TM gap above band 1 of a hexagonal photonic crystal of round rods, with plane group p3

Light in the plane of an infinite crystal obeys −∇²E = (2πν)² εE, for the field perpendicular to the plane, where ν is 1 over the vacuum wavelength. The cell is spanned by two unit vectors 120° apart. With centres in fractional coordinates, ε = 16 in discs of radius 0.07 centred at (0.45, 1/3), (2/3, 7/60) and (53/60, 0.55); ε = 16 in a disc of radius 0.15 centred at (1/3, 2/3); and ε = 1 elsewhere. Bound max ν₁(k) and min ν₂(k) over the Brillouin zone.

Bounds, including that on |k|, are rounded outwards (lower ones down, upper ones up). So are the percentages that bound gap/midgap, which come from the printed bounds on ν.

Wave vectors are listed in the reciprocal basis, so exp(2πi G·r) is periodic for integers G = (h, j), and |G|² = (4/3)[h² + hj + j²]. The discs fill f = 3×π×0.07²/(√3/2) ≈ 0.053326 and π×0.15²/(√3/2) ≈ 0.08162 of the cell. So ε has mean 3.024 and Fourier coefficients 15 × Σ f F S, where F = 2J₁(x)/x at x = 2π|G| × radius, and S is the mean of exp(−2πi G·r) over the centres. These are the first few, with each entry calculated from unrounded values:

G | G² | x | F | S | coefficient
(1, 0) | 4/3 | 0.51, 1.09 | 0.968, 0.859 | −0.236 + 0.409i, −0.5 − 0.866i | −0.709 − 0.594i
(1, 1) | 4 | 0.88, 1.88 | 0.906, 0.617 | −0.166 + 0.517i, 1 | 0.635 + 0.374i
(2, 0) | 16/3 | 1.02, 2.18 | 0.876, 0.514 | 0.138 + 0.239i, −0.5 + 0.866i | −0.218 + 0.712i
(1, 2) | 28/3 | 1.34, 2.88 | 0.791, 0.266 | 0.849 + 0.008i, −0.5 + 0.866i | 0.374 + 0.287i
(2, 1) | 28/3 | 1.34, 2.88 | 0.791, 0.266 | −0.418 − 0.739i, −0.5 − 0.866i | −0.427 − 0.749i
(3, 0) | 12 | 1.52, 3.26 | 0.737, 0.144 | −0.059, 1 | 0.142
(2, 2) | 16 | 1.76, 3.77 | 0.660, 0.013 | −0.386 + 0.519i, 1 | −0.187 + 0.274i

Write [g] for a function's matrix in the kept plane waves. Ritz's method, with [ε], gives upper bounds. By Cauchy–Schwarz, multiplication by a positive g is at least the operator that is [1/g]⁻¹ on those waves and 0 on the rest. Apply that to g = c − ε, with a constant c > 16. The omitted waves then decouple and see ε = c. So replacing [ε] by c − [1/g]⁻¹ gives lower bounds, so long as each omitted wave has |k + G|² ≥ cν².

For example, at k = (1/2, 0) keep the two waves with |k + G|² = 1/3, the next having 1. The better standing wave puts 0.1349 + 0.0617 of its square in the discs, so ν₁² ≤ (1/3)/(0.1966×16 + 0.8034×1), or ν₁ ≤ 0.291. For ν = 0.209, c ≈ 22.89, and the replacement's larger eigenvalue is c − 1/(0.1966×0.14514 + 0.8034×0.045683) ≈ 7.561, at most |k|²/ν² ≈ 7.631. So ν₁ ≥ 0.209 there.

Symmetry and time reversal leave 1/6 of the zone, a triangle with corners Γ = (0, 0), K′ = (2/3, −1/3) and K = (1/3, 1/3). There |k| ≤ 0.667, so c = (least omitted |G| − 0.667)²/0.47², rounded down, serves up to ν = 0.47. Where a coarse search puts the edges:

waves | next G² | c | ν₁ at K′ | ν₂ at M = (1/2, 0) | time
13 | 16/3 | 12.2 | ≤ 0.287, no lower bound | ≤ 0.378, no lower bound | 3 ms
43 | 52/3 | 55.3 | [0.2736, 0.2790] | [0.352, 0.368] | 10 ms
121 | 48 | 177 | [0.27776, 0.27862] | [0.3626, 0.3646] | 53 ms
349 | 388/3 | 518 | [0.27837, 0.27856] | [0.36392, 0.36436] | 0.9 s

With 349 waves, the symmetry points and corners have:

k | vacuum ν² | ν₁ | ν₂
Γ | 0, 4/3 (×6) | [0.000, 0.001] | [0.440, 0.441]
M = (1/2, 0) | 1/3 (×2) | [0.262, 0.264] | [0.363, 0.365]
K′ | 4/9 (×3) | [0.278, 0.279] | [0.382, 0.384]

The quadratic form is convex in k. So on a triangle, the top Ritz value in the centre's lowest state is greatest at a corner, and bounds ν₁ from above. Five triangles give ν₁ ≤ 0.3181:

corners | its ν there
Γ, (1/3, −1/6), (1/6, 1/6) | 0.0184, 0.1876, 0.1876
(1/6, 1/6), (1/3, −1/6), (1/3, 1/12) | 0.1839, 0.1842, 0.2373
(1/6, 1/6), (1/3, 1/12), (1/4, 1/4) | 0.1883, 0.2329, 0.2586
(1/4, 1/4), (1/3, 1/12), K | 0.2553, 0.2420, 0.3010
(1/3, −1/6), K′, K | 0.2098, 0.3153, 0.3181

For ν₂, take the lower-bound form, replace it by its tangent in k at the centre, and add a large penalty, of rank one, on its own lowest state there. The least eigenvalue is then at most ν₂², and concave in k, so it's least at a corner. Five triangles give ν₂ ≥ 0.3344:

corners | its ν there
Γ, (1/3, −1/6), (1/6, 1/6) | 0.4319, 0.3973, 0.3973
(1/6, 1/6), (1/3, −1/6), (1/3, 1/12) | 0.4017, 0.3964, 0.3793
(1/6, 1/6), (1/3, 1/12), K | 0.3951, 0.3804, 0.3521
(1/3, −1/6), (1/2, 0), K | 0.3692, 0.3488, 0.3344
(1/3, −1/6), K′, (1/2, 0) | 0.3830, 0.3573, 0.3384

Now bisect the worst cell repeatedly, each half keeping its parent's bound if that is better.

triangles | max ν₁ ≤ | min ν₂ ≥ | gap/midgap ≥ | time
1 + 1 | 0.3433 | 0.2976 | not proved | 0.4 s
5 + 5 | 0.3181 | 0.3344 | 4.9% | 2.3 s
20 + 20 | 0.2812 | 0.3597 | 24.4% | 7.9 s
80 + 80 | 0.2786 | 0.3639 | 26.5% | 26 s

So 0.2786 < ν < 0.3639 has no TM mode. Conversely ν₁ ≥ 0.27837 at K′ and ν₂ ≤ 0.36436 at M = (1/2, 0), which encloses both edges and limits the ratio to 26.8%. Before rounding, the cutoff's uncertainty in those two levels makes up nearly all of the enclosures' combined width. The Ritz states of ν₁ at K and ν₂ at M = (1/2, 0) hold 91% and 71% of their electric energy where ε = 16.

TE modes fill this gap: band 1 runs from 0 at Γ to above 0.469 at K′.

With 151 waves and other sizes:

radius | max ν₁ | min ν₂
0.055, 0.135 | [0.298, 0.300] | [0.411, 0.415]
0.065, 0.145 | [0.284, 0.286] | [0.377, 0.380]
0.075, 0.155 | [0.271, 0.273] | [0.347, 0.350]
0.085, 0.165 | [0.259, 0.262] | [0.322, 0.325]

Raising ε anywhere lowers every frequency, so 0.3 < ν < 0.322 stays free of TM modes even if each radius errs independently by up to 0.015.